Building a superpotential for the Hulthén potential in two dimensions, one function at a time

In the continuum in two dimensions, H = −½∇² + V(r) in atomic units, with V(r) = −0.1/(e^(0.1r) − 1). Bound the lowest level E with m = 0 and with |m| = 1 by factorizing H. Errors are relative to the binding energy.

Bounds are rounded outwards (lower ones down, upper ones up). Errors come from the printed numbers, unless stated otherwise; those marked "under" are worst cases, rounded up.

For m = 0 and any φ(r), let A = d/dr − 1/(2r) + φ. On reduced radial functions H = ½A†A + L, where L = V + ½(φ′ + φ/r − φ²), so E ≥ inf L (Barta), as A†A ≥ 0. If the solution of Au = 0 has a finite norm and energy, it gives the upper bound ⟨L⟩. Maximizing inf L is a convex problem. Of 27 candidate terms, each step adds the one that does best and can be rounded and proved in interval arithmetic, with near ties going to the shorter formula. A few of the others, picked by rank, are compared with it, using unrounded and uncertified optima. The tables give each step's bounds, L at a few radii, and the time to round and prove the lower bound. Errors are measured from the middle of the node count's interval.

1. Alone, a constant leaves an error of 2.5%. Using 1/(2 + r) instead would make it 9.1 times as large, and using e^(−0.5r) instead would make it 10 times as large. With φ = 2, L = 1/r − 2 − 0.1/(e^(0.1r) − 1) ≥ −2, tightest at r = ∞. Here u = √r exp(−2r).
2. Adding 1/(2 + r) removes 90% of the error. That gain would be 99% as large with e^(−0.5r), under 1% with r/(4 + r²) and under 1% with 1/r. With φ = 1.977 + 0.05/(2 + r), L = 0.9885/r − 1.9542645 − 0.1/(e^(0.1r) − 1) + 0.025/(r(2 + r)) − 0.09885/(2 + r) − 0.02625/(2 + r)² ≥ −1.9555, tightest at r ≈ 0.19. Here u = √r (2 + r)^(−0.05) exp(−1.977r).
3. Adding r e^(−0.5r) removes 97% of the error. That gain would be 95% as large with r/(4 + r²), 74% with r/√(0.25 + r²) and under 1% with 1/√r. With φ = 1.975 + 0.05/(2 + r) + 0.01193r e^(−0.5r), L = 0.9875/r − 1.9503125 − 0.1/(e^(0.1r) − 1) + 0.025/(r(2 + r)) − 0.09875/(2 + r) + 0.01193e^(−0.5r) − 0.02654425r e^(−0.5r) − 0.02625/(2 + r)² − 0.0005965r e^(−0.5r)/(2 + r) − 0.00007116245r²e^(−r) ≥ −1.95058, tightest at r ≈ 0 and 0.48.
4. Adding e^(−0.5r) removes 43% of the error. That gain would be 92% as large with r/√(0.25 + r²). With φ = 1.975 + 0.07/(2 + r) + 0.0116r e^(−0.5r) − 0.009954e^(−0.5r), φ′ = −0.07/(2 + r)² + 0.0058(2 − r)e^(−0.5r) + 0.004977e^(−0.5r) and L ≥ −1.95051, tightest at r ≈ 0.11 and 0.78.
5. Adding e^(−2r) removes 97% of the error. That gain would be 88% as large with r/(4 + r²). With φ = 1.975 + 0.162/(2 + r) + 0.00255r e^(−0.5r) − 0.0496496e^(−0.5r) − 0.0063502e^(−2r), φ′ = −0.162/(2 + r)² + 0.001275(2 − r)e^(−0.5r) + 0.0248248e^(−0.5r) + 0.0127004e^(−2r) and L ≥ −1.9504191, tightest at r ≈ 0.037, 0.40 and 1.1.

A validated node count gives −1.95041665 < E < −1.95041664.
step | lower | error | upper | error | L(0.03) | L(0.17) | L(0.42) | L(0.84) | L(2) | time
1 | −2 | 2.5% | −1.950416614 | 1.6×10⁻⁶% | −1.950 | −1.950 | −1.950 | −1.951 | −1.952 | 6 ms
2 | −1.9555 | 0.26% | −1.9504107 | 0.00030% | −1.9322 | −1.9554 | −1.9527 | −1.9462 | −1.9349 | 30 ms
3 | −1.95058 | 0.0084% | −1.95041653 | 5.9×10⁻⁶% | −1.95055 | −1.95053 | −1.95057 | −1.95039 | −1.94672 | 60 ms
4 | −1.95051 | 0.0048% | −1.950416616 | under 2×10⁻⁶% | −1.950149 | −1.950483 | −1.950438 | −1.950506 | −1.94834 | 70 ms
5 | −1.9504191 | 0.00013% | −1.950416646 | under 4×10⁻⁷% | −1.9504189 | −1.9504177 | −1.9504191 | −1.9504176 | −1.950287 | 0.3 s

Refitting without one term multiplies the final unrounded error by 100 (a constant), 64 (1/(2 + r)), 23 (r e^(−0.5r)), 45 (e^(−0.5r)) and 38 (e^(−2r)).

For |m| = 1, L = V + ½(φ′ + 3φ/r − φ²).

1. Alone, 1/(10 + r) leaves an error of 16%. Using e^(−0.1r) instead would make it 1.2 times as large, and using a constant instead would make it 1.8 times as large. With φ = 8/(10 + r), L = −0.1/(e^(0.1r) − 1) + 12/(r(10 + r)) − 36/(10 + r)² ≥ −0.202, tightest at r ≈ 2.0. Here u = r^(3/2) (10 + r)⁻⁸.
2. Adding r/(100 + r²) removes 96% of the error. That gain would be 99% as large with r e^(−0.01r²). With φ = 6.82/(10 + r) + 5.03r/(100 + r²), L = −0.1/(e^(0.1r) − 1) + 10.23/(r(10 + r)) + 10.06/(100 + r²) − 26.6662/(10 + r)² − 34.3046r/((10 + r)(100 + r²)) − 17.68045r²/(100 + r²)² ≥ −0.17569, tightest at r ≈ 1.5 and 4.6. Here u = r^(3/2) (10 + r)^(−6.82) (100 + r²)^(−2.515).
3. Adding a constant removes 86% of the error. That gain would be 63% as large with r/(4 + r²). With φ = 0.8/(10 + r) + 0.46r/(100 + r²) + 0.58884, L = 0.88326/r − 0.1733662728 − 0.1/(e^(0.1r) − 1) + 1.2/(r(10 + r)) − 0.471072/(10 + r) + 0.92/(100 + r²) − 0.2708664r/(100 + r²) − 0.72/(10 + r)² − 0.368r/((10 + r)(100 + r²)) − 0.5658r²/(100 + r²)² ≥ −0.17486, tightest at r ≈ 1.6 and 5.7.

A validated node count gives −0.174723991 < E < −0.174723990.
step | lower | error | upper | error | L(0.5) | L(1.5) | L(2.8) | L(4.5) | L(8) | time
1 | −0.202 | 16% | −0.1694 | 3.0% | 0.009 | −0.194 | −0.194 | −0.163 | −0.109 | 9 ms
2 | −0.17569 | 0.55% | −0.174701 | 0.013% | −0.1601 | −0.17569 | −0.17501 | −0.17564 | −0.16655 | 30 ms
3 | −0.17486 | 0.078% | −0.174723927 | 0.000036% | −0.17245 | −0.17485 | −0.17473 | −0.17480 | −0.17456 | 50 ms

At step 2 the dual optimum (uncertified), the lowest-energy distribution that these terms can't rule out, puts probabilities 0.51 and 0.49 at r ≈ 1.52 and 4.59. Its ⟨r⟩ ≈ 3.02 and ⟨V⟩ ≈ −0.395 compare with the true 3.02 and −0.394.

These factorizations alone put the excitation energy between 1.77555 and 1.77570.